The vorticity at which a superconducting disc nucleates in a uniform field

The linearized Ginzburg–Landau operator H = (−i∇ − A)² − 6r² acts on the continuum disc r < 1, with ∂ψ/∂r = 0 at r = 1. The field is B = 14, plus a line of 0.25 flux quanta at the centre, where ψ vanishes, so A_φ = 0.25/r + 7r. Which angular factor e^(imφ) has the lowest level E, and what is E?

Bounds, including those on the potential, are rounded outwards (lower ones down, upper ones up). Gaps come from the printed numbers.

The enclosed flux is Φ = 0.25 + 7r² quanta, and sector m has the potential (m − Φ)²/r² − 6r². Since 0.25 ≤ Φ ≤ 7.25, any m < 0 or m > 8 has a higher potential everywhere than the nearer of those two, and can't be lowest. Put x = r² and write the radial function as r^|m − 0.25| f(x). For f > 0 obeying the boundary conditions, a sector's lowest level lies within the range of Hf/f (Barta). When its numerator and denominator are expanded in x^j(1 − x)^(n − j), with n the larger degree, Hf/f is a weighted mean of the ratios of their coefficients. Numerical solutions suggest separating the sectors at 3.17.

The potential alone exceeds 6.7 for m = 0.

m = 5: Hf = [−8x f″ − 46f′ − (133 − 86x)f]/2, with f′(1) = −(19/8)f(1).
  f = 130 − 392x + 603x² − 614x³ + 451x⁴ − 241x⁵ + 89x⁶ − 20x⁷ + 2x⁸, f′ = −392 + 1206x − 1842x² + 1804x³ − 1205x⁴ + 534x⁵ − 140x⁶ + 16x⁷,
  Hf/f = (742 − 1808x + 293x² + 7240x³ − 18797x⁴ + 24915x⁵ − 19403x⁶ + 8682x⁷ − 1986x⁸ + 172x⁹)/(260 − 784x + 1206x² − 1228x³ + 902x⁴ − 482x⁵ + 178x⁶ − 40x⁷ + 4x⁸).
The ratios are 742/260 ≈ 2.85, 4870/1556 ≈ 3.13, 12541/4294 ≈ 2.92, 20995/7102 ≈ 2.96, 23040/7716 ≈ 2.99, 16717/5698 ≈ 2.93, 8422/2856 ≈ 2.95, 2834/936 ≈ 3.03, 549/182 ≈ 3.02, 50/16 ≈ 3.13, all below 3.17.

m = 1: Hf = [−8x f″ − 14f′ − (21 − 86x)f]/2, with f′(1) = −(3/8)f(1).
  f = 52 − 115x + 112x² − 52x³ + 11x⁴, f′ = −115 + 224x − 156x² + 44x³,
  Hf/f = (518 + 1959x − 7562x² + 9052x³ − 4703x⁴ + 946x⁵)/(104 − 230x + 224x² − 104x³ + 22x⁴).
The ratios are 518/104 ≈ 4.98, 4549/290 ≈ 15.69, 5454/344 ≈ 15.85, 3300/228 ≈ 14.47, 1141/86 ≈ 13.27, 210/16 ≈ 13.13, all above 3.17.

m = 2: Hf = [−8x f″ − 22f′ − (49 − 86x)f]/2, with f′(1) = −(7/8)f(1).
  f = 69 − 183x + 235x² − 170x³ + 69x⁴ − 12x⁵, f′ = −183 + 470x − 510x² + 276x³ − 60x⁴,
  Hf/f = (645 + 801x − 7873x² + 15844x³ − 14761x⁴ + 6522x⁵ − 1032x⁶)/(138 − 366x + 470x² − 340x³ + 138x⁴ − 24x⁵).
The ratios are 645/138 ≈ 4.67, 4671/462 ≈ 10.11, 5807/710 ≈ 8.18, 5262/640 ≈ 8.22, 3218/348 ≈ 9.25, 915/110 ≈ 8.32, 146/16 ≈ 9.13, all above 3.17.

m = 3: Hf = [−8x f″ − 30f′ − (77 − 86x)f]/2, with f′(1) = −(11/8)f(1).
  f = 84 − 237x + 338x² − 296x³ + 165x⁴ − 54x⁵ + 8x⁶, f′ = −237 + 676x − 888x² + 660x³ − 270x⁴ + 48x⁵,
  Hf/f = (642 − 215x − 5560x² + 16220x³ − 21421x⁴ + 14988x⁵ − 5260x⁶ + 688x⁷)/(168 − 474x + 676x² − 592x³ + 330x⁴ − 108x⁵ + 16x⁶).
The ratios are 642/168 ≈ 3.82, 4279/702 ≈ 6.10, 6632/1360 ≈ 4.88, 7665/1558 ≈ 4.92, 6029/1122 ≈ 5.37, 2702/508 ≈ 5.32, 737/134 ≈ 5.50, 82/16 ≈ 5.13, all above 3.17.

m = 4: Hf = [−8x f″ − 38f′ − (105 − 86x)f]/2, with f′(1) = −(15/8)f(1).
  f = 309 − 907x + 1387x² − 1425x³ + 1084x⁴ − 623x⁵ + 260x⁶ − 70x⁷ + 9x⁸, f′ = −907 + 2774x − 4275x² + 4336x³ − 3115x⁴ + 1560x⁵ − 490x⁶ + 72x⁷,
  Hf/f = (2021 − 5795x + 7213x² + 75x³ − 18320x⁴ + 36959x⁵ − 38738x⁶ + 22942x⁷ − 6965x⁸ + 774x⁹)/(618 − 1814x + 2774x² − 2850x³ + 2168x⁴ − 1246x⁵ + 520x⁶ − 140x⁷ + 18x⁸).
The ratios are 2021/618 ≈ 3.27, 12394/3748 ≈ 3.31, 33609/10510 ≈ 3.20, 58070/17688 ≈ 3.28, 63729/19606 ≈ 3.25, 47935/14822 ≈ 3.23, 25097/7634 ≈ 3.29, 8376/2584 ≈ 3.24, 1711/522 ≈ 3.28, 166/48 ≈ 3.46, all above 3.17.

m = 6: Hf = [−8x f″ − 54f′ − (161 − 86x)f]/2, with f′(1) = −(23/8)f(1).
  f = 168 − 523x + 798x² − 755x³ + 457x⁴ − 163x⁵ + 26x⁶, f′ = −523 + 1596x − 2265x² + 1828x³ − 815x⁴ + 156x⁵,
  Hf/f = (1194 − 301x − 14906x² + 47599x³ − 68417x⁴ + 50881x⁵ − 18204x⁶ + 2236x⁷)/(336 − 1046x + 1596x² − 1510x³ + 914x⁴ − 326x⁵ + 52x⁶).
The ratios are 1194/336 ≈ 3.55, 8057/1306 ≈ 6.17, 8362/2376 ≈ 3.52, 10344/2540 ≈ 4.07, 8689/1674 ≈ 5.19, 2723/682 ≈ 3.99, 725/158 ≈ 4.59, 82/16 ≈ 5.13, all above 3.17.

m = 7: Hf = [−8x f″ − 62f′ − (189 − 86x)f]/2, with f′(1) = −(27/8)f(1).
  f = 213 − 672x + 1000x² − 886x³ + 482x⁴ − 149x⁵ + 20x⁶, f′ = −672 + 2000x − 2658x² + 1928x³ − 745x⁴ + 120x⁵,
  Hf/f = (1407 + 5326x − 39468x² + 87646x³ − 97264x⁴ + 57373x⁵ − 16594x⁶ + 1720x⁷)/(426 − 1344x + 2000x² − 1772x³ + 964x⁴ − 298x⁵ + 40x⁶).
The ratios are 1407/426 ≈ 3.30, 15175/1638 ≈ 9.26, 22035/2882 ≈ 7.65, 19441/2978 ≈ 6.53, 14405/1906 ≈ 7.56, 6214/748 ≈ 8.31, 1409/166 ≈ 8.49, 146/16 ≈ 9.13, all above 3.17.

m = 8: Hf = [−8x f″ − 70f′ − (217 − 86x)f]/2, with f′(1) = −(31/8)f(1).
  f = 273 − 873x + 1257x² − 1004x³ + 435x⁴ − 80x⁵, f′ = −873 + 2514x − 3012x² + 1740x³ − 400x⁴,
  Hf/f = (1869 + 16827x − 88815x² + 162410x³ − 139939x⁴ + 54770x⁵ − 6880x⁶)/(546 − 1746x + 2514x² − 2008x³ + 870x⁴ − 160x⁵).
The ratios are 1869/546 ≈ 3.42, 28041/1530 ≈ 18.33, 23355/1974 ≈ 11.83, 12800/1508 ≈ 8.49, 10706/660 ≈ 16.22, 2211/158 ≈ 13.99, 242/16 ≈ 15.13, all above 3.17.

So the ground state has m = 5. Polynomials fitted to flatten Hf/f about the numerical energies, checked exactly, for it and for m = 4, which lies about 0.282 higher:
degree | E ≥ | E ≤ | m = 4 level ≥ | ≤ | E's gap/splitting | seconds
3 | −12 | 11 | −9 | 10 | 82 | 0.01
4 | 0.0 | 5.3 | 0.9 | 5.1 | 19 | 0.01
6 | 2.93 | 3.08 | 3.22 | 3.35 | 0.53 | 0.02
8 | 3.0037 | 3.0057 | 3.2857 | 3.2874 | 0.0071 | 0.03
11 | 3.0046825 | 3.0046838 | 3.2865554 | 3.2865565 | 4.6e-6 | 0.05

The candidate sectors' lowest levels are about 19.372 (m = 0), 11.248 (m = 1), 8.216 (m = 2), 5.201 (m = 3), 3.287 (m = 4), 3.005 (m = 5), 4.590 (m = 6), 8.154 (m = 7) and 13.749 (m = 8). The commutator bound H ≥ B − 6r² would claim 8, which is false here: it omits a boundary term.

The lowest sector as B is scaled, with the flux line fixed:
factor | m | lower | upper
0.3 | 1 | −1.8037 | −1.8036
0.55 | 2 | −0.1476 | −0.1475
0.85 | 4 | 1.8501 | 1.8502
1 | 5 | 3.0046 | 3.0047
1.1 | 5 | 3.6648 | 3.6649